When do the charges 2 and −5 bind the state (0,2,1)?

An electron in ℝ³ has H = −½Δ − 2/r_A + 5/r_B in atomic units, with A and B fixed R apart. In ξ = (r_A+r_B)/R and η = (r_B−r_A)/R, that state has axial angular momentum m = 1, no node in ξ and 2 nodes in η. We enclose the critical distance R* beyond which its energy E is negative.

Bounds are rounded outwards (lower ones down, upper ones up). Gaps and percentages come from the printed bounds, and the last table's shares are rounded down.

Far apart it is A's n = 4 parabolic state with n₁ = 0 and n₂ = 2, and E ≈ −1/8 + 5/R + 30/R², whose first two terms cancel at R = 40. By scaling, a level once bound stays so as R grows. At zero energy, 2r_Ar_B·H splits into X = −∂(ξ²−1)∂ + 1/(ξ²−1) + 3Rξ and Y = −∂(1−η²)∂ + 1/(1−η²) − 7Rη. The state is bound exactly when X's lowest eigenvalue α and Y's third β have α + β < 0.
Put κ² = 6R and x = κ(ξ−1). Expand in Laguerre functions, f = √x e^(−x/2) Σ cₖLₖ⁽¹⁾(x), whose squared norms go as the binomials C(k+1,1). X is the diagonal κ(2k+2) + κ²/2 + ¼, plus D†D with D = x d/dx + ½, minus 0.5κ/(x+2κ). D†D is a sum of squares, Σ ¼C(k+1,1)[k·cₖ₋₁ − (k+2)cₖ₊₁]². The last term is −1/4 plus more squares, since f²x/(x+2κ) is the minimum of (f−d)² + xd²/(2κ) over a second series d with coefficients dₖ. On series Σ (2l+1)uₗPₗ⁽¹⁾(η) of associated Legendre functions, Y has the form Σ C(l+1,2)[(2l+1)(l²+l−7R)uₗ² + 7R(l+2)(uₗ−uₗ₊₁)²]. Dropping squares lowers every eigenvalue, setting coefficients to zero raises it, and the negative pivots of Gaussian elimination count a form's negative eigenvalues. Forms are shown rounded, but their pivots come from the exact ones.

Take κ = 16, so R = 128/3, and drop the squares that reach k ≥ 2 or l ≥ 14. X − 159.5 leaves a tail ≥ 64.5 and
0.5c₀² + 65c₁² + 0.25(2c₁)² + 0.25(c₀ − d₀)² + 0.5(c₁ − d₁)² + 0.01563(d₀ − d₁)²,
with the pivots 0.266 (d₀), 0.515 (c₀), 0.514 (d₁), 66.0 (c₁), so α ≥ 159.5. Y + 159.5 leaves a tail ≥ 70.8 and this matrix:
l | diagonal | to l+1 | pivot
1 | 484.5 | −896 | 485
2 | 2483 | −3584 | 826
3 | 7203 | −8960 | −8357
4 | 16155 | −17920 | 25761
5 | 31268 | −31360 | 18802
6 | 55010 | −50176 | 2704
7 | 90510 | −75264 | −840626
8 | 141678 | −107520 | 148417
9 | 213323 | −147840 | 135430
10 | 311273 | −197120 | 149885
11 | 442497 | −256256 | 183257
12 | 615225 | −326144 | 256891
13 | 431386 | – | 17319
With 2 negative pivots, β ≥ −159.5, so R* ≥ 128/3.

Take κ = 16.7, so R = 27889/600, and zero the coefficients with k ≥ 2 or l ≥ 14. X − 175 leaves the form
−2.155c₀² + 62.49c₁² + 0.25(2c₁)² + 0.5c₀² + 0.75(2c₁)² + 0.25(c₀ − d₀)² + 0.5(c₁ − d₁)² + 0.01497(d₀ − d₁)² + 0.04491d₁²,
with the pivots 0.265 (d₀), −1.64 (c₀), 0.559 (d₁), 66.5 (c₁), so α < 175. Y + 175 leaves this matrix:
l | diagonal | to l+1 | pivot
1 | 531 | −976.1 | 531
2 | 2715 | −3904 | 921
3 | 7854 | −9761 | −8705
4 | 17550 | −19522 | 28496
5 | 33825 | −34164 | 20450
6 | 59241 | −54662 | 2167
7 | 97020 | −81994 | −1.28×10⁶
8 | 151164 | −117134 | 156409
9 | 226575 | −161059 | 138854
10 | 329175 | −214745 | 142360
11 | 466026 | −279169 | 142091
12 | 645450 | −355306 | 96962
13 | 877149 | – | −424832
With 3 negative pivots, β < −175, so R* < 27889/600.

With R tuned, longer cuts close in on R*:
Laguerre terms | Legendre terms | R* ≥ | R* < | gap/R* | time
2 | 4 | 15.2 | none | – | 6 ms
2 | 7 | 24.0 | none | – | 6 ms
2 | 10 | 37.7 | 58.2 | 46% | 7 ms
2 | 13 | 43.0 | 45.2 | 4.9% | 9 ms
2 | 16 | 44.40 | 44.68 | 0.63% | 7 ms
3 | 16 | 44.653 | 44.670 | 0.038% | 9 ms
3 | 19 | 44.66584 | 44.66613 | 0.00065% | 9 ms
4 | 19 | 44.66584 | 44.66613 | 0.00065% | 10 ms
6 | 19 | 44.666088 | 44.666112 | 5.4×10⁻⁵% | 10 ms
The estimate 40 was 10% too small.

Past 44.7, separation at E < 0 encloses the energy:
R | E | share of −1/8, at least | large-R series
49 | [−0.0117, −0.0116] | 9.2% | −0.0105
58 | [−0.0304, −0.0303] | 24% | −0.0299
71 | [−0.0488, −0.0487] | 38% | −0.0486
89 | [−0.0651, −0.0650] | 52% | −0.0650
130 | [−0.0848, −0.0847] | 67% | −0.0848
220 | [−0.102, −0.101] | 80% | −0.102